Freezing one spin at a time: a lower bound for a C₁₂H₁₂ dication with one hexagon in the Hubbard model

The neutral parent is C₁₂H₁₂, with the SMILES [CH2]C(=C)c1c([CH2])cccc1C=C. Its 12 carbons, numbered in that order, have one π orbital each, and the 12 bonds are 1–2–3, 4–5–6, 7–8–9–10–11–12, 2–4, 4–10 and 5–7. The Hamiltonian is H = −t Σ hᵢⱼ + U Σ nᵢ↑nᵢ↓, where hᵢⱼ = Σσ (c†ᵢσ cⱼσ + h.c.) hops along a bond. Here t = 1 and U = 2, so energies are in units of t.

We bound E₀, the lowest energy of this finite lattice model with 10 π electrons, from below using only 12×12 matrices.

Bounds are rounded outwards (lower ones down, upper ones up), unless marked “about”. Gaps and percentages come from the printed numbers.

The Hückel levels are ±2.343, ±1.618, ±1.531, ±1.080, ±0.618 and 0 (twice), so 10 free electrons close a shell below a gap of 0.618. Minimizing the one-body part and the interaction separately gives about −14.38. From above, the best determinant found, which breaks spin symmetry with |n↑ − n↓| up to 0.41, gives −10.025 and a Lanczos vector of spin 0 over 627,264 determinants gives E₀ ≤ −10.792, a correlation energy of 0.767.

Every multiplet has a state with five electrons of each spin. Write H = H↑ + H↓, where H↑ has the up spins' one-body terms and half of the interaction. The down electrons don't move in H↑ (a Falicov–Kimball model), so its minimum is found by freezing them on five atoms, raising those by 1, and filling the lowest five levels. H↓ has the same minimum. There are 792 patterns, in 582 symmetry classes, and all were bounded in interval arithmetic in 0.04 s. These are the lowest eight and the highest two. A bond is cut if just one of its ends holds a frozen electron.

frozen on | equivalent patterns | bonds cut | moving electrons there | energy ≥
{1, 3, 4, 6, 7} | 1 | 8 | 0.98 | −5.9399
{1, 3, 6, 7, 9} | 1 | 7 | 0.98 | −5.9350
{1, 3, 4, 6, 9} | 1 | 8 | 0.99 | −5.9276
{1, 3, 4, 6, 12} | 1 | 7 | 0.97 | −5.9095
{1, 3, 6, 7, 12} | 1 | 6 | 0.98 | −5.9029
{1, 3, 6, 7, 11} | 1 | 7 | 0.99 | −5.9022
{1, 3, 4, 6, 11} | 1 | 8 | 1.00 | −5.8997
{1, 3, 6, 9, 11} | 1 | 7 | 0.99 | −5.8956
{2, 8, 10, 11, 12} | 1 | 7 | not unique | −4.9922
{2, 5, 10, 11, 12} | 1 | 8 | not unique | −4.9729

With {1, 3, 4, 6, 7} frozen, the filled levels are −2.065, −1.392, −1.239, −0.891 and −0.353, and the next is 0.730. Before rounding, the filled levels add up to the table's first energy, so E₀ ≥ 2×(−5.9399) = −11.8798. That closes 70% of the distance from −14.38 to the upper bound and leaves 142% of the correlation energy.

Nothing yet makes the frozen and the moving electrons share one density, as the two spins do at Sᶻ = 0 in any multiplet. Adding Σ wᵢ(nᵢ↑ − nᵢ↓) to H↑ and subtracting it from H↓ leaves H unchanged, and keeps the halves mirror images. A moving electron now pays wᵢ and a frozen one −wᵢ. The table gives mean densities per spin and atom for the pattern above, each rounded on its own, and tuned values of w, with w₁ = 0.

equivalent atoms | frozen | moving | trial state | w
1, 3 | 1 | 0.14 | 0.29 | 0
2 | 0 | 0.65 | 0.43 | 0.21
4 | 1 | 0.28 | 0.44 | 0.15
5 | 0 | 0.64 | 0.45 | 0.21
6 | 1 | 0.14 | 0.33 | 0
7 | 1 | 0.27 | 0.43 | 0.13
8 | 0 | 0.62 | 0.47 | 0.18
9 | 0 | 0.46 | 0.42 | 0.13
10 | 0 | 0.60 | 0.46 | 0.19
11 | 0 | 0.49 | 0.49 | 0.18
12 | 0 | 0.57 | 0.48 | 0.14

lowest patterns now | bonds cut | filled levels' sum ≥ | Σw over the pattern | energy ≥
{1, 4, 5, 9, 11} | 9 | −4.8373 | 0.67 | −5.5073
{1, 2, 5, 7, 9} | 7 | −4.8264 | 0.68 | −5.5064
{1, 2, 5, 9, 11} | 9 | −4.7761 | 0.73 | −5.5061
{1, 2, 6, 8, 10} | 8 | −4.9244 | 0.58 | −5.5044
{1, 2, 5, 8, 10} | 10 | −4.7114 | 0.79 | −5.5014
{1, 4, 5, 8, 11} | 9 | −4.7813 | 0.72 | −5.5013

So E₀ ≥ 2×(−5.5073) = −11.0146, and the gap shrinks by 80%, to 29% of the correlation energy. For other U and electron numbers N the same steps give:

U | N | a lowest pattern at w = 0 | bonds cut | E₀ ≥ | with tuned w | E₀ ≤ (determinant)
−4 | 10 | {2, 5, 8, 10, 12} | 12 | −27.852 | −27.362 | −25.537
0.5 | 10 | {1, 3, 4, 6, 7} | 8 | −13.640 | −13.352 | −13.272
4 | 10 | {1, 3, 6, 7, 9} | 7 | −10.326 | −9.337 | −7.176
8 | 10 | {1, 3, 6, 7, 12} | 6 | −8.787 | −7.860 | −4.973
16 | 10 | {1, 3, 6, 7, 12} | 6 | −7.742 | −7.082 | −4.200
2 | 8 | {1, 3, 6, 12} | 4 | −11.994 | −11.050 | −10.276
2 | 12 | {2, 4, 6, 7, 9, 11} | 11 | −10.252 | −10.252 | −9.040